Positive kernels for the spin-1 chain with Heisenberg couplings 2/(r² + 1), short-range Ising bonds and single-ion anisotropy

Each site n ∈ ℤ has a spin Sₙ of length 1 (ħ = 1), and

H = Σₙ Σᵣ J(r) Sₙ·Sₙ₊ᵣ + Σₙ [−0.5 SᶻₙSᶻₙ₊₁ + 0.5 (Sᶻₙ)²],

with J(r) = 2/(r² + 1) for every r ≥ 1. Bound the ground-state energy per site, e, with no cut-off on the range.

Bounds are rounded outwards (lower ones down, upper ones up), and each term of a lower bound, such as the self-energy, is rounded down. Gaps and percentages come from the printed numbers.

For a block of ℓ adjacent spins with total spin T, let Q(ℓ) = T² ≥ 0. Summed over positions, it holds each pair at distance r < ℓ with weight 2(ℓ − r), and each Sₙ² with weight ℓ. Since J = 1, 2/5, 1/5, 2/17, 1/13, 2/37, … is convex, the numbers a(ℓ) = [J(ℓ − 1) − 2J(ℓ) + J(ℓ + 1)]/2 are positive: a(4) = 23/1105, a(5) = 73/8177, a(6) ≈ 0.00441, a(7) ≈ 0.00241, …. Per site, the sum of a(ℓ)Q(ℓ) over ℓ ≥ 4 is ½G(0) Sₙ² + Σᵣ G(r) Sₙ·Sₙ₊ᵣ, where G equals J for r ≥ 3 and continues inwards along a straight line, G(2) = 24/85, G(1) = 31/85 and G(0) = 38/85. G is called a positive kernel because this operator is nonnegative.

Taking that operator out of H leaves J − G = 54/85 at r = 1 and 2/17 at r = 2, the short-range terms, and the self-energy −(19/85) Sₙ² = −38/85. Apart from that constant, this is the sum of the translates of

K = (27/85) (S₁·S₂ + S₂·S₃) + (2/17) S₁·S₃ − (1/4) (Sᶻ₁Sᶻ₂ + Sᶻ₂Sᶻ₃) + (1/6) [(Sᶻ₁)² + (Sᶻ₂)² + (Sᶻ₃)²],

and so at least K's lowest level per site. The sectors of K begin at −0.5039 for total Sᶻ = 0 (7 states), −0.372 for ±1 (6), 0.034 for ±2 (3) and 64/85 ≈ 0.753 for ±3 (1). So e ≥ −0.5039 − 0.4471 = −0.951.

A matrix-product state of bond dimension 24, with blocks of over 49 spins bounded piecewise by Cauchy–Schwarz, gives e ≤ −0.743. It has ⟨Q(4)⟩ = 2.04, ⟨Q(5)⟩ = 2.75, ⟨Q(6)⟩ = 2.58, ⟨Q(7)⟩ = 3.19 and ⟨Q(12)⟩ = 4.05. Its Σ a(ℓ)⟨Q(ℓ)⟩ over 4 ≤ ℓ ≤ 49 is 0.104, which is 50% of the gap from −0.743 down to −0.951.

Using only blocks with ℓ ≥ 6 gives G(0), …, G(4) ≈ 0.1913, 0.1684, 0.1455, 0.1227, 0.09979, so J − G ≈ 0.8316, 0.2545, 0.0773, 0.0179. Sharing each remaining term unevenly among its copies on five spins gives

K = 0.1 S₁·S₂ + 0.32 S₂·S₃ + 0.3116 S₃·S₄ + 0.1 S₄·S₅ + 0.08 S₁·S₃ + 0.0945 S₂·S₄ + 0.08 S₃·S₅ + 0.04 S₁·S₄ + 0.0373 S₂·S₅ + 0.0179 S₁·S₅ − 0.26 Sᶻ₂Sᶻ₃ − 0.26 Sᶻ₃Sᶻ₄ + 0.02 Sᶻ₄Sᶻ₅ + 0.18 (Sᶻ₂)² + 0.14 (Sᶻ₃)² + 0.18 (Sᶻ₄)².

The lowest sectors of K begin at −0.6217 for total Sᶻ = 0, −0.616 for ±1, −0.532 for ±2 and −0.227 for ±3. So e ≥ −0.6217 − 0.1913 (self-energy) − 0.0003 (rounding of the couplings) = −0.8133.

Below, couplings that fit in a cluster are bounded by minimizing over density matrices with equal left and right marginals. The longer ones are each set to their least value, −2 J(r), or absorbed in a kernel that equals J at those distances. It is the straight line, or an optimized one that may hold any squares of weighted sums of 25 adjacent spins. A gap is the distance to −0.743 as a fraction of that bound's depth below the infinite-temperature energy of 1/3.

spins | ΣJ beyond the cluster | bond by bond | gap | straight line | gap | optimized | gap | its time
3 | 0.75 | −2.407 | 155% | −0.921 | 17% | −0.887 | 13% | 0.1 s
4 | 0.55 | −2.046 | 121% | −0.864 | 11% | −0.840 | 9.0% | 0.2 s
5 | 0.44 | −1.662 | 85% | −0.813 | 6.5% | −0.800 | 5.3% | 0.7 s

Altogether −0.800 ≤ e ≤ −0.743. The lower bound comes from the table's optimized entry for five spins, by a separate certificate that is not printed. On five spins the optimized kernel leaves a gap of 0.057, 16 times smaller than the 0.919 from bounding far bonds one by one. The kernels there, and the uncertified means of Sₙ·Sₙ₊ᵣ, are:

r | J | straight-line G | optimized G | mean with the optimized G | in the trial state
0 | – | 0.191 | 0.147 | – | –
1 | 1.0 | 0.168 | 0.133 | −1.325 | −1.294
2 | 0.40 | 0.146 | 0.118 | 0.884 | 0.757
3 | 0.20 | 0.123 | 0.105 | −0.898 | −0.611
4 | 0.12 | 0.100 | 0.092 | 0.922 | 0.504